Frustration among nine commuting Pauli strings on five qubits

Each site has a spin ½ with Pauli matrices X, Y, Z, and a string is a product of these. Using the relations among its commuting terms, find the lowest eigenvalue E₀ of
  (a) H = 3Z₁Y₃ − 2Y₂X₄ − 4Y₁Z₃Y₅ + 2X₁X₃Y₅ + 2Z₂Y₄Y₅ − 2Y₃X₄Z₅ + 3Y₁X₂Z₃Z₄ + 5X₁X₂X₃Z₄ − 5Z₂Y₃Z₄X₅
  (b) H = −2X₁Z₃ + 2Y₂Z₄ + 2X₁Y₂Z₅ − 5X₁Z₄Z₅ − 2Y₂Z₃Z₅ + 3X₂X₄Y₅ + 2Z₂Y₄Y₅ + 3Y₁Z₂X₃Y₄ − 5Y₁Y₂Y₃X₅
  (c) H = Z₁Z₃ + 2X₂Y₄ − Y₁X₃Y₅ − Z₁Y₄Z₅ + 2Y₂Z₄Y₅ − 2Z₃Y₄Z₅ − X₁Z₂Y₃X₄ − 2Z₁X₂Z₃Y₄ − X₁X₂X₃X₅
  (d) H = −2X₁Y₃ + 2Y₂Y₄ + 3X₁Y₂X₅ − 3Z₁X₃Y₅ − 3Y₁Z₃Y₅ − 2X₂Z₄Y₅ + 5Z₂X₄Y₅ + 4Y₃Y₄X₅ − 3Y₁Y₂X₃Z₅

(a) Give each string the sign that H favours: g₁ = −Z₁Y₃, g₂ = Y₂X₄, g₃ = Y₁Z₃Y₅, g₄ = −X₁X₃Y₅, g₅ = −Z₂Y₄Y₅, g₆ = Y₃X₄Z₅, g₇ = −Y₁X₂Z₃Z₄, g₈ = −X₁X₂X₃Z₄, g₉ = Z₂Y₃Z₄X₅. With the projectors uₖ = (1 − gₖ)/2,
  H = −28 + 6u₁ + 4u₂ + 8u₃ + 4u₄ + 4u₅ + 4u₆ + 6u₇ + 10u₈ + 10u₉.

Where a product is −1, at least one factor is −1. Among the frustrated products are
  g₁g₇g₈ = (X₁X₂X₃Z₄)(−X₁X₂X₃Z₄) = −1, so u₁ + u₇ + u₈ ≥ 1
  g₅g₆g₉ = (−Z₂Y₃Z₄X₅)(Z₂Y₃Z₄X₅) = −1, so u₅ + u₆ + u₉ ≥ 1
With weights 6 and 4 they add up to 6u₁ + 4u₅ + 4u₆ + 6u₇ + 6u₈ + 4u₉ ≥ 10. No coefficient exceeds H's, so E₀ ≥ −28 + 10 = −18.

The strings g₁, g₂, g₃, g₅ and g₆ are independent, so some state has g₁ = g₂ = g₃ = g₅ = 1, g₆ = −1. In it
  g₄ = g₁g₃ = 1
  g₇ = −g₂g₃g₅ = −1
  g₈ = g₁g₂g₃g₅ = 1
  g₉ = −g₅g₆ = 1
It pays for g₆ and g₇, and has energy −28 + 4 + 6 = −18. The bounds meet, so E₀ = −18.

(b) Let g₁ = X₁Z₃, g₂ = −Y₂Z₄, g₃ = −X₁Y₂Z₅, g₄ = X₁Z₄Z₅, g₅ = Y₂Z₃Z₅, g₆ = −X₂X₄Y₅, g₇ = −Z₂Y₄Y₅, g₈ = −Y₁Z₂X₃Y₄, g₉ = Y₁Y₂Y₃X₅. Then
  H = −26 + 4u₁ + 4u₂ + 4u₃ + 10u₄ + 4u₅ + 6u₆ + 4u₇ + 6u₈ + 10u₉.

Among the frustrated products are
  g₁g₃g₅ = (−Y₂Z₃Z₅)(Y₂Z₃Z₅) = −1, so u₁ + u₃ + u₅ ≥ 1
  g₂g₆g₇ = (Z₂Y₄Y₅)(−Z₂Y₄Y₅) = −1, so u₂ + u₆ + u₇ ≥ 1
With weights 4 and 4 they add up to 4u₁ + 4u₂ + 4u₃ + 4u₅ + 4u₆ + 4u₇ ≥ 8, so E₀ ≥ −26 + 8 = −18.

The strings g₁, g₂, g₃, g₆ and g₈ are independent, so some state has g₁ = g₂ = g₃ = g₆ = g₈ = 1. In it
  g₄ = g₂g₃ = 1
  g₅ = −g₁g₃ = −1
  g₇ = −g₂g₆ = −1
  g₉ = g₁g₂g₃g₆g₈ = 1
It pays for g₅ and g₇, and has energy −26 + 4 + 4 = −18. The bounds meet, so E₀ = −18.

(c) Let g₁ = −Z₁Z₃, g₂ = −X₂Y₄, g₃ = Y₁X₃Y₅, g₄ = Z₁Y₄Z₅, g₅ = −Y₂Z₄Y₅, g₆ = Z₃Y₄Z₅, g₇ = X₁Z₂Y₃X₄, g₈ = Z₁X₂Z₃Y₄, g₉ = X₁X₂X₃X₅. Then
  H = −13 + 2u₁ + 4u₂ + 2u₃ + 2u₄ + 4u₅ + 4u₆ + 2u₇ + 4u₈ + 2u₉.

Among the frustrated products are
  g₁g₄g₆ = (−Z₃Y₄Z₅)(Z₃Y₄Z₅) = −1, so u₁ + u₄ + u₆ ≥ 1
  g₅g₆g₇g₉ = (−Y₂Z₃X₄X₅)(X₁Z₂Y₃X₄)(X₁X₂X₃X₅) = (−X₁X₂X₃X₅)(X₁X₂X₃X₅) = −1, so u₅ + u₆ + u₇ + u₉ ≥ 1
With weights 2 and 2 they add up to 2u₁ + 2u₄ + 2u₅ + 4u₆ + 2u₇ + 2u₉ ≥ 4, so E₀ ≥ −13 + 4 = −9.

The strings g₁, g₂, g₃, g₄ and g₅ are independent, so some state has g₁ = g₂ = g₃ = g₄ = g₅ = 1. In it
  g₆ = −g₁g₄ = −1
  g₇ = g₁g₂g₃g₅ = 1
  g₈ = g₁g₂ = 1
  g₉ = g₂g₃g₄ = 1
It pays for g₆, and has energy −13 + 4 = −9. The bounds meet, so E₀ = −9.

(d) Let g₁ = X₁Y₃, g₂ = −Y₂Y₄, g₃ = −X₁Y₂X₅, g₄ = Z₁X₃Y₅, g₅ = Y₁Z₃Y₅, g₆ = X₂Z₄Y₅, g₇ = −Z₂X₄Y₅, g₈ = −Y₃Y₄X₅, g₉ = Y₁Y₂X₃Z₅. Then
  H = −27 + 4u₁ + 4u₂ + 6u₃ + 6u₄ + 6u₅ + 4u₆ + 10u₇ + 8u₈ + 6u₉.

Among the frustrated products are
  g₁g₄g₅ = (−Y₁Z₃Y₅)(Y₁Z₃Y₅) = −1, so u₁ + u₄ + u₅ ≥ 1
  g₃g₄g₉ = (−Y₁Y₂X₃Z₅)(Y₁Y₂X₃Z₅) = −1, so u₃ + u₄ + u₉ ≥ 1
  g₁g₂g₃g₈ = (−X₁Y₂Y₃Y₄)(−X₁Y₂X₅)(−Y₃Y₄X₅) = (Y₃Y₄X₅)(−Y₃Y₄X₅) = −1, so u₁ + u₂ + u₃ + u₈ ≥ 1
  g₂g₅g₈g₉ = (−Y₁Y₂Z₃Y₄Y₅)(−Y₃Y₄X₅)(Y₁Y₂X₃Z₅) = (−Y₁Y₂X₃Z₅)(Y₁Y₂X₃Z₅) = −1, so u₂ + u₅ + u₈ + u₉ ≥ 1
With weights 2, 4, 2 and 2 they add up to 4u₁ + 4u₂ + 6u₃ + 6u₄ + 4u₅ + 4u₈ + 6u₉ ≥ 10, so E₀ ≥ −27 + 10 = −17.

The strings g₁, g₂, g₃, g₄ and g₆ are independent, so some state has g₁ = −1, g₂ = g₃ = g₄ = g₆ = 1. In it
  g₅ = −g₁g₄ = 1
  g₇ = g₂g₆ = 1
  g₈ = −g₁g₂g₃ = 1
  g₉ = −g₃g₄ = −1
It pays for g₁ and g₉, and has energy −27 + 4 + 6 = −17. The bounds meet, so E₀ = −17.